From D towards DQG, one inequality at a time: borirene (C₂H₃B), (4e, 4o)

The model geometry is planar C2v, with these bond lengths in Å: C1–C2 1.35; each B–C 1.48; C1–H1, C2–H2 1.09; B–H3 1.19. Angle: H1–C1–B 158°. H is the Coulomb Hamiltonian of 4 electrons in the 4 natural orbitals of a ¹A₁ CASSCF/cc-pVDZ solution, with 8 inner orbitals (5 a₁, 3 b₂) kept full. This finite model is defined by its integrals in double precision, and its lower bounds say nothing about the continuum.

Orbitals (C2v labels; main atomic weights):
1 (b₁): π(C–C, B–C); C 2p 78%, B 2p 21%
2 (a₁): σ(B–H3); H3 1s 49%, B 2p 30%
3 (a₁): σ*(B–H3); H3 1s 49%, B 2s 29%
4 (b₁): π*(B–C); B 2p 74%, C 2p 20%

The determinant Φ with occupations |2200⟩ lies at −102.1098 hartree. E is H's lowest singlet eigenvalue, in millihartree (mEh) from there, and −E will be called the correlation energy. Starting from the D lower bound, how much does each short violated inequality of type Q or G buy?

Energy bounds are rounded outwards (lower ones down, upper ones up). The gaps and percentages that follow come from the printed numbers.

⟨H⟩ is linear in the one- and two-electron density matrices (the moments), so its minimum under conditions that every state obeys is a lower bound, here certified in interval arithmetic. The minimizing moments are called the optimum. With annihilators a, occupations n = a†a and their total N, ⟨B†B⟩ ≥ 0 for any linear combination B of monomials aa (D), a†a† (Q) or a†a (G). The moments are spin-invariant, and obey the sum rules ⟨X(N − 4)⟩ = ⟨XS_z⟩ = 0 for X = 1 or a†a.

Full CI (12 ¹A₁ functions) gives a state Ψ with the leading weights |2200⟩ 0.9849, |2020⟩ 0.0080, |0202⟩ 0.0064, |1111⟩ 0.0005, |2002⟩ 0.0002 and occupations 1.987, 1.983, 0.017, 0.014. Ψ proves E ≤ −20.256 and is numerically exact, so a lower bound's gap to that is its own slack. D gives E ≥ −606.3, a gap of 2893% of the correlation energy, and DQG gives E ≥ −21.113 (4.2%, in 0.09 s). Each step below finds a few monomials that expose a violation in the last optimum, imposes the condition on all their combinations (a small block of its matrix), and minimizes again. Progress is given as a share of the way from D to DQG. Moments are uncertified, and those of the D optimum include the occupations 1.926, 1.982, 0.018, 0.074.

Step 1. The optimum violates Q on orbital 2 [σ(B–H3)]. For B = a†₂↑a†₂↓, B†B = (1−n₂↑)(1−n₂↓) = 1 − n₂↑ − n₂↓ + n₂↑n₂↓ has the mean 0.008 in Ψ, but −0.982 in that optimum. Then E ≥ −91.2, up by 515.1, and 88% of the way.

Step 2. The optimum violates Q on orbitals 1 [π(C–C, B–C)] and 2 [σ(B–H3)]. Take B₁ = a†₂↑a†₂↓ and B₂ = a†₁↑a†₁↓.
rounded mean of | Ψ | after step 1
B₁†B₁ = (1−n₂↑)(1−n₂↓) = 1 − n₂↑ − n₂↓ + n₂↑n₂↓ | 0.008 | 0.000
B₂†B₂ = (1−n₁↑)(1−n₁↓) = 1 − n₁↑ − n₁↓ + n₁↑n₁↓ | 0.006 | −0.049
B₁†B₂ = a₂↓a₂↑a†₁↑a†₁↓ = a†₁↑a†₁↓a₂↓a₂↑ | 0.001 | −0.895
The last column's −0.049 for B₂ is already impossible, and the cross term makes it worse. For B = B₁ + B₂, ⟨B†B⟩ = 0.000 − 0.049 − 2×0.895 = −1.839, against 0.016 in Ψ. Then E ≥ −83.7, up by 7.5, and 89% of the way.

Step 3. The optimum violates Q on orbitals 1 [π(C–C, B–C)] and 4 [π*(B–C)]. Take B₁ = a†₁↑a†₄↓ and B₂ = a†₁↑a†₁↓.
rounded mean of | Ψ | after step 2
B₁†B₁ = (1−n₁↑)(1−n₄↓) = 1 − n₁↑ − n₄↓ + n₁↑n₄↓ | 0.000 | 0.013
B₂†B₂ = (1−n₁↑)(1−n₁↓) = 1 − n₁↑ − n₁↓ + n₁↑n₁↓ | 0.006 | 0.000
B₁†B₂ = −(1 − n₁↑)a†₁↓a₄↓ | 0.000 | −0.126
In the last column B₂ has a mean square of about zero, which by Cauchy–Schwarz leaves no room for such a cross term. For B = B₁ + B₂, ⟨B†B⟩ = 0.013 + 0.000 − 2×0.126 = −0.239, against 0.006 in Ψ. Then E ≥ −52.0, up by 31.7, and 95% of the way.

Step 4. The optimum violates Q on orbitals 2 [σ(B–H3)] and 3 [σ*(B–H3)]. Take B₁ = a†₂↑a†₃↓ and B₂ = a†₂↑a†₂↓.
rounded mean of | Ψ | after step 3
B₁†B₁ = (1−n₂↑)(1−n₃↓) = 1 − n₂↑ − n₃↓ + n₂↑n₃↓ | 0.000 | 0.002
B₂†B₂ = (1−n₂↑)(1−n₂↓) = 1 − n₂↑ − n₂↓ + n₂↑n₂↓ | 0.008 | 0.000
B₁†B₂ = −(1 − n₂↑)a†₂↓a₃↓ | 0.000 | −0.057
In the last column B₂ has a mean square of about zero, which by Cauchy–Schwarz leaves no room for such a cross term. For B = B₁ + B₂, ⟨B†B⟩ = 0.002 + 0.000 − 2×0.057 = −0.112, against 0.008 in Ψ. Then E ≥ −42.1, up by 9.9, and 96% of the way.

Step 5. The optimum violates Q on orbitals 1 [π(C–C, B–C)], 2 [σ(B–H3)] and 4 [π*(B–C)]. Take B₁ = a†₁↑a†₄↓ and B₂ = a†₂↑a†₂↓.
rounded mean of | Ψ | after step 4
B₁†B₁ = (1−n₁↑)(1−n₄↓) = 1 − n₁↑ − n₄↓ + n₁↑n₄↓ | 0.000 | 0.002
B₂†B₂ = (1−n₂↑)(1−n₂↓) = 1 − n₂↑ − n₂↓ + n₂↑n₂↓ | 0.008 | 0.000
B₁†B₂ = a₄↓a₁↑a†₂↑a†₂↓ = a†₂↑a†₂↓a₄↓a₁↑ | 0.000 | 0.032
In the last column B₂ has a mean square of about zero, which by Cauchy–Schwarz leaves no room for such a cross term. For B = B₁ − B₂, ⟨B†B⟩ = 0.002 + 0.000 − 2×0.032 = −0.062, against 0.008 in Ψ. Then E ≥ −41.5, up by 0.6, and 97% of the way.

Step 6. The optimum violates Q on orbitals 2 [σ(B–H3)] and 3 [σ*(B–H3)]. Take B₁ = a†₃↑a†₃↓ and B₂ = a†₂↑a†₂↓.
rounded mean of | Ψ | after step 5
B₁†B₁ = (1−n₃↑)(1−n₃↓) = 1 − n₃↑ − n₃↓ + n₃↑n₃↓ | 0.991 | 0.990
B₂†B₂ = (1−n₂↑)(1−n₂↓) = 1 − n₂↑ − n₂↓ + n₂↑n₂↓ | 0.008 | 0.000
B₁†B₂ = a₃↓a₃↑a†₂↑a†₂↓ = a†₂↑a†₂↓a₃↓a₃↑ | −0.089 | −0.157
In the last column B₂ has a mean square of about zero, which by Cauchy–Schwarz leaves no room for such a cross term. For B = B₁ + 4B₂, ⟨B†B⟩ = 0.990 + 16×0.000 − 8×0.157 = −0.266, against 0.407 in Ψ. Then E ≥ −34.1, up by 7.4, and 98% of the way.

Step 7. The optimum violates G on orbitals 1 [π(C–C, B–C)] and 2 [σ(B–H3)]. Take B₁ = a†₁↑a₂↑ and B₂ = a†₂↓a₁↓.
rounded mean of | Ψ | after step 6
B₁†B₁ = (1−n₁↑)n₂↑ = n₂↑ − n₁↑n₂↑ | 0.007 | 0.006
B₂†B₂ = n₁↓(1−n₂↓) = n₁↓ − n₁↓n₂↓ | 0.008 | 0.002
B₁†B₂ = a†₂↑a₁↑a†₂↓a₁↓ = a†₂↑a†₂↓a₁↓a₁↑ | 0.001 | −0.015
In the last column the cross term's size exceeds the Cauchy–Schwarz limit √(0.006×0.002) = 0.003. For B = B₁ + B₂, ⟨B†B⟩ = 0.006 + 0.002 − 2×0.015 = −0.022, against 0.017 in Ψ. Then E ≥ −34.1, with no visible gain.

Step 8. The optimum violates G on orbitals 1 [π(C–C, B–C)], 2 [σ(B–H3)], 3 [σ*(B–H3)] and 4 [π*(B–C)]. Take B₁ = a†₄↓a₁↓, B₂ = a†₁↑a₄↑ and B₃ = a†₂↓a₃↓.
rounded mean of | Ψ | after step 7
B₁†B₁ = n₁↓(1−n₄↓) = n₁↓ − n₁↓n₄↓ | 0.993 | 0.982
B₂†B₂ = (1−n₁↑)n₄↑ = n₄↑ − n₁↑n₄↑ | 0.007 | 0.016
B₃†B₃ = (1−n₂↓)n₃↓ = n₃↓ − n₂↓n₃↓ | 0.008 | 0.011
B₁†B₂ = a†₁↓a₄↓a†₁↑a₄↑ = a†₁↑a†₁↓a₄↓a₄↑ | −0.080 | −0.143
B₁†B₃ = a†₁↓a₄↓a†₂↓a₃↓ = −a†₁↓a†₂↓a₄↓a₃↓ | −0.002 | −0.101
B₂†B₃ = a†₄↑a₁↑a†₂↓a₃↓ = −a†₂↓a†₄↑a₃↓a₁↑ | 0.000 | 0.001
For B = B₁ + 3B₂ + 3B₃, the last column gives ⟨B†B⟩ = 0.982 + 9×0.016 + 9×0.011 − 6×0.143 − 6×0.101 + 18×0.001 = −0.221, against 0.636 in Ψ. Then E ≥ −31.5, up by 2.6, and 98% of the way.

Step 9. The optimum violates G on orbitals 1 [π(C–C, B–C)], 2 [σ(B–H3)] and 4 [π*(B–C)]. Take B₁ = a†₁↑a₄↓ and B₂ = a†₂↑a₂↓.
rounded mean of | Ψ | after step 8
B₁†B₁ = (1−n₁↑)n₄↓ = n₄↓ − n₁↑n₄↓ | 0.007 | 0.013
B₂†B₂ = (1−n₂↑)n₂↓ = n₂↓ − n₂↑n₂↓ | 0.000 | −0.003
B₁†B₂ = a†₄↓a₁↑a†₂↑a₂↓ = −a†₂↑a†₄↓a₂↓a₁↑ | 0.000 | −0.013
The last column's −0.003 for B₂ is already impossible, and the cross term makes it worse. For B = B₁ + B₂, ⟨B†B⟩ = 0.013 − 0.003 − 2×0.013 = −0.016, against 0.007 in Ψ. Then E ≥ −29.7, up by 1.8, and 99% of the way.

Step 10. The optimum violates Q on orbitals 1 [π(C–C, B–C)], 2 [σ(B–H3)] and 4 [π*(B–C)]. Take B₁ = a†₄↑a†₄↓, B₂ = a†₂↑a†₂↓ and B₃ = a†₁↑a†₁↓.
rounded mean of | Ψ | after step 9
B₁†B₁ = (1−n₄↑)(1−n₄↓) = 1 − n₄↑ − n₄↓ + n₄↑n₄↓ | 0.993 | 0.987
B₂†B₂ = (1−n₂↑)(1−n₂↓) = 1 − n₂↑ − n₂↓ + n₂↑n₂↓ | 0.008 | 0.011
B₃†B₃ = (1−n₁↑)(1−n₁↓) = 1 − n₁↑ − n₁↓ + n₁↑n₁↓ | 0.006 | 0.009
B₁†B₂ = a₄↓a₄↑a†₂↑a†₂↓ = a†₂↑a†₂↓a₄↓a₄↑ | −0.015 | −0.078
B₁†B₃ = a₄↓a₄↑a†₁↑a†₁↓ = a†₁↑a†₁↓a₄↓a₄↑ | −0.080 | −0.110
B₂†B₃ = a₂↓a₂↑a†₁↑a†₁↓ = a†₁↑a†₁↓a₂↓a₂↑ | 0.001 | −0.009
For B = B₁ + 3B₂ + 4B₃, the last column gives ⟨B†B⟩ = 0.987 + 9×0.011 + 16×0.009 − 6×0.078 − 8×0.110 − 24×0.009 = −0.334, against 0.455 in Ψ. Then E ≥ −29.4, up by 0.3, and 99% of the way.

Some later steps, taken in the same way:
step | type | the block's lowest eigenvalue | E ≥ | of the way | gap over −E
15 | G | −0.0055 | −25.8 | 99.2% | 27%
20 | Q | −0.0015 | −22.7 | 99.7% | 12%
30 | G | −0.000067 | −22.4 | 99.8% | 11%
33 | Q | −0.000006 | −22.4 | 99.8% | 11%

At step 10, withdrawing the block of step 1, 2, 3, 4, 5, 6, 7, 8, 9 or 10 would cost under 0.1, under 0.1, 1.2, 12.6, 1.0, 4.4, 0.1, 1.2, 2.1 or 0.3 mEh. After step 33 the search finds nothing more to add. After step 33, the whole matrices still have an eigenvalue of −0.0013 in Q and −0.011 in G.